Ten impenetrable particles of unequal masses

Point particles of masses 1, 6, 2, 1, 6, 6, 3, 4, 2 and 6 keep that order in a hard box of length 1. H = −Σ(1/mᵢ)∂ᵢ², and ψ vanishes at every contact, so this is a billiard in a 10-simplex. Bound its ground energy E, in units of π².

Bounds are rounded outwards (lower ones down, upper ones up). Percentages come from the printed bounds.

Equal masses m are free fermions with E = 385/m, and adding mass lowers E, so 385/6 ≤ E ≤ 385.

Let s₀, …, s₁₀ be the gaps. Their product φ is positive, and its local energy Hφ/φ, whose minimum is a lower bound (Barta), is 2/(s₀s₁) + 1/(3s₁s₂) + 1/(s₂s₃) + 2/(s₃s₄) + 1/(3s₄s₅) + 1/(3s₅s₆) + 2/(3s₆s₇) + 1/(2s₇s₈) + 1/(s₈s₉) + 1/(3s₉s₁₀). Apply AM–GM with the weights (8, 2, 5, 6, 2, 3, 4, 3, 5, 4)/42. The resulting monomial is least at s = (8, 10, 7, 11, 8, 5, 7, 7, 8, 9, 4)/84, so π²E ≥ 8×42³/(4⁴·5⁵·6⁶·7²¹·8³²·9⁹·10²⁰·11¹¹·12¹¹·18³·24⁴)^(1/42), or E ≥ 90.99.

Dropping the kinetic energy of every (k + 1)-th particle turns it into a wall that may stand anywhere. A block between walls costs e/length², and by Hölder the blocks together cost at least (Σ∛e)³. Unequal blocks are triangles and tetrahedra, certified by finite elements. Their e and all cube roots are rounded down.

k | frozen particles | blocks' masses and e | cost
1 | 1, 3, 5, 7, 9 | (6) 1/6; (1) 1; (6) 1/6; (4) 1/4; (6) 1/6 | (0.550 + 1 + 0.550 + 0.629 + 0.550)³ ≥ 35.25
1 | 2, 4, 6, 8, 10 | (1) 1; (2) 1/2; (6) 1/6; (3) 1/3; (2) 1/2 | (1 + 0.793 + 0.550 + 0.693 + 0.793)³ ≥ 56.13
2 | 1, 4, 7, 10 | (6, 2) 1.555; (6, 6) 5/6; (4, 2) 1.821 | (1.158 + 0.941 + 1.221)³ ≥ 36.59
2 | 2, 5, 8 | (1) 1; (2, 1) 3.643; (6, 3) 1.214; (2, 6) 1.555 | (1 + 1.538 + 1.066 + 1.158)³ ≥ 107.9
2 | 3, 6, 9 | (1, 6) 2.475; (1, 6) 2.475; (3, 4) 1.450; (6) 1/6 | (1.352 + 1.352 + 1.131 + 0.550)³ ≥ 84.31
3 | 1, 5, 9 | (6, 2, 1) 6.832; (6, 3, 4) 3.381; (6) 1/6 | (1.897 + 1.500 + 0.550)³ ≥ 61.48
3 | 2, 6, 10 | (1) 1; (2, 1, 6) 6.729; (3, 4, 2) 5.043 | (1 + 1.887 + 1.714)³ ≥ 97.39
3 | 3, 7 | (1, 6) 2.475; (1, 6, 6) 5.220; (4, 2, 6) 3.962 | (1.352 + 1.734 + 1.582)³ ≥ 101.7
3 | 4, 8 | (1, 6, 2) 7.398; (6, 6, 3) 3.054; (2, 6) 1.555 | (1.948 + 1.450 + 1.158)³ ≥ 94.56

Each particle moves in k of its k + 1 rows, so E ≥ 35.25 + 56.13 ≥ 91.38, E ≥ (36.59 + 107.9 + 84.31)/2 ≥ 114.4 and E ≥ (61.48 + 97.39 + 101.7 + 94.56)/3 ≥ 118.3. From above, try Πsᵃ, with a power a for each gap.

gap | adjacent Σ1/m | a | Σ(1/m)/(2a − 1) | mean s
s₀ | 1 | 7/4 | 2/5 | 4.5/44.5 = 0.101
s₁ | 1 + 1/6 = 7/6 | 7/4 | 7/15 | 4.5/44.5 = 0.101
s₂ | 1/6 + 1/2 = 2/3 | 3/2 | 1/3 | 4/44.5 = 0.090
s₃ | 1/2 + 1 = 3/2 | 2 | 1/2 | 5/44.5 = 0.112
s₄ | 1 + 1/6 = 7/6 | 7/4 | 7/15 | 4.5/44.5 = 0.101
s₅ | 1/6 + 1/6 = 1/3 | 5/4 | 2/9 | 3.5/44.5 = 0.079
s₆ | 1/6 + 1/3 = 1/2 | 5/4 | 1/3 | 3.5/44.5 = 0.079
s₇ | 1/3 + 1/4 = 7/12 | 3/2 | 7/24 | 4/44.5 = 0.090
s₈ | 1/4 + 1/2 = 3/4 | 3/2 | 3/8 | 4/44.5 = 0.090
s₉ | 1/2 + 1/6 = 2/3 | 3/2 | 1/3 | 4/44.5 = 0.090
s₁₀ | 1/6 | 1 | 1/6 | 3/44.5 = 0.067

With Σ(2a + 1) = 44.5 and the fourth column's sum, Dirichlet's integral gives π²E ≤ 43.5×42.5×(35/9)/4. A polynomial factor improves on it:

degree | terms | E ≤ | excess over 118.3 | time
0 | 1 | 182.2 | 54% | 5 ms
1 | 11 | 179.7 | 52% | 5 ms
2 | 66 | 164.9 | 39% | 10 ms
3 | 286 | 160.9 | 36% | 0.2 s

So 118.3 ≤ E ≤ 160.9, where the lower bound is that of k = 3. The last trial state has the mean gaps (0.101, 0.106, 0.090, 0.118, 0.107, 0.072, 0.081, 0.086, 0.092, 0.089, 0.058).